Four spin-½ electrons on Haldane's sphere at 2l = 5 with V₀ and V₁ repulsion, total spin 0

N = 4 spin-½ electrons share the 6 orbitals of one Landau level on a sphere, a finite shell with l = 5/2. That is the value 2l = (3/2) N − 1 of the singlet ν = 2/3 state. With n_m the number of pairs of angular momentum 2l − m (spin triplets for odd m, singlets otherwise), and Haldane's pseudopotentials V_m as coefficients,
H = n₀ + 0.75 n₁.
Bound the lowest energy E with total spin S = 0.

After allowing for any numerical error, bounds are rounded outwards (lower ones down, upper ones up), and the certificate's constant down. Gaps come from the printed numbers.

The 6 numbers n_m ≥ 0 sum to 6, of which S(S + 1)/2 + 3N(N − 2)/8 = 3 are triplets. Spread evenly over the pair states they give 2.921, the mean energy of all 105 states with S = S_z = 0. The best S = 0 vector in 29 occupation states (10 ms) gives E ≤ 1.110. Gaps to the upper bound are given as shares of the 1.811 gained below that mean.

Minimizing ⟨H⟩ over mean n_m, under conditions that every state obeys, bounds E from below. The rank-k density multipole has the square G_k = 4 + 2 Σ R_k(m) n_m ≥ 0, where the 6j symbol in R_k(m) = 6(−1)^m{5/2 5/2 5−m; 5/2 5/2 k} makes it a polynomial in x = (5 − m)(6 − m)/17.5 − 1: R₁ = x, R₂ = (105 x² + 6 x − 35)/64. The spin density gives G′_k = 12 + 2 (Σ_triplet − 3 Σ_singlet) R_k n_m ≥ 0.
With G₁ alone, the minimum 0.857 has n₁ = 8/7, n₂ = 3 and n₃ = 13/7, where R₁ ≈ 0.143, −0.314, −0.657 and G₁ = 0.
Each row gives the bound, and the multipole that its minimum violates most (relative to its constant term), both from unrounded n_m.
conditions | E ≥ | gap | worst multipole | time
G_k, k ≤ 1 | 0.857 | 14% | all ≥ 0 | <1 ms
all G_k, G′_k | 0.857 | 14% | all ≥ 0 | <1 ms

A rounded certificate for the full linear program subtracts
0.469 G₁ + 0.321 (triplets − 3)
from H, leaving the constant −0.9130 and pair energies ≥ 0.2948. So E ≥ 6·0.2948 − 0.9130 ≥ 0.855. The best trial state's excess of 0.255 over that sits, by unrounded values, in n₄ (57%) and n₅ (42%), with the other 1% in smaller terms. The unrounded certificate, which isn't printed, proves the stronger 0.857.

For cubic O, O†O + OO† has no three-body part, so it constrains the n_m too. Its positivity for O = a†a†a† (T1: 10 blocks up to 2×2, 20 ms) leaves the bound as it is. Adding O = a†a†a (T2: 15 blocks up to 6×6, 40 ms) gives 0.909 (gap 11%). In all, 0.909 ≤ E ≤ 1.110, with the lower bound from the run with T2, whose own certificate isn't printed.

The mean n_m at each optimum, and the structure factor from all the unrounded n_m (uncertified):
m | x | spread evenly | linear program | + T1, T2 | best trial
0 | 0.71 | 1.57 | 0 | 0.85 | 0.02
1 | 0.14 | 1.80 | 1.14 | 0.08 | 1.45
2 | −0.31 | 1.00 | 3.00 | 2.11 | 2.71
3 | −0.66 | 1.00 | 1.86 | 2.92 | 1.21
4 | −0.89 | 0.43 | 0 | 0.04 | 0.27
5 | −1.00 | 0.20 | 0 | 0.00 | 0.33
G_k/4 for k = 1, …, 5, linear program: 0, 0.19, 1.69, 1.12, 0.83.
+ T1, T2: 0.00, 0.86, 2.03, 0.75, 0.62.
Best trial: 0.00, 0.39, 1.22, 1.34, 0.86.

The same conditions, spin by spin:
S | E ≥ | E ≤
0 | 0.909 | 1.110
1 | 1.194 | 1.405
2 | 1.919 | 2.251
So the ground state has S = 0. A Zeeman term −B S_z forces S = 2 when B > 1.057, and can't when 0 ≤ B < 0.514.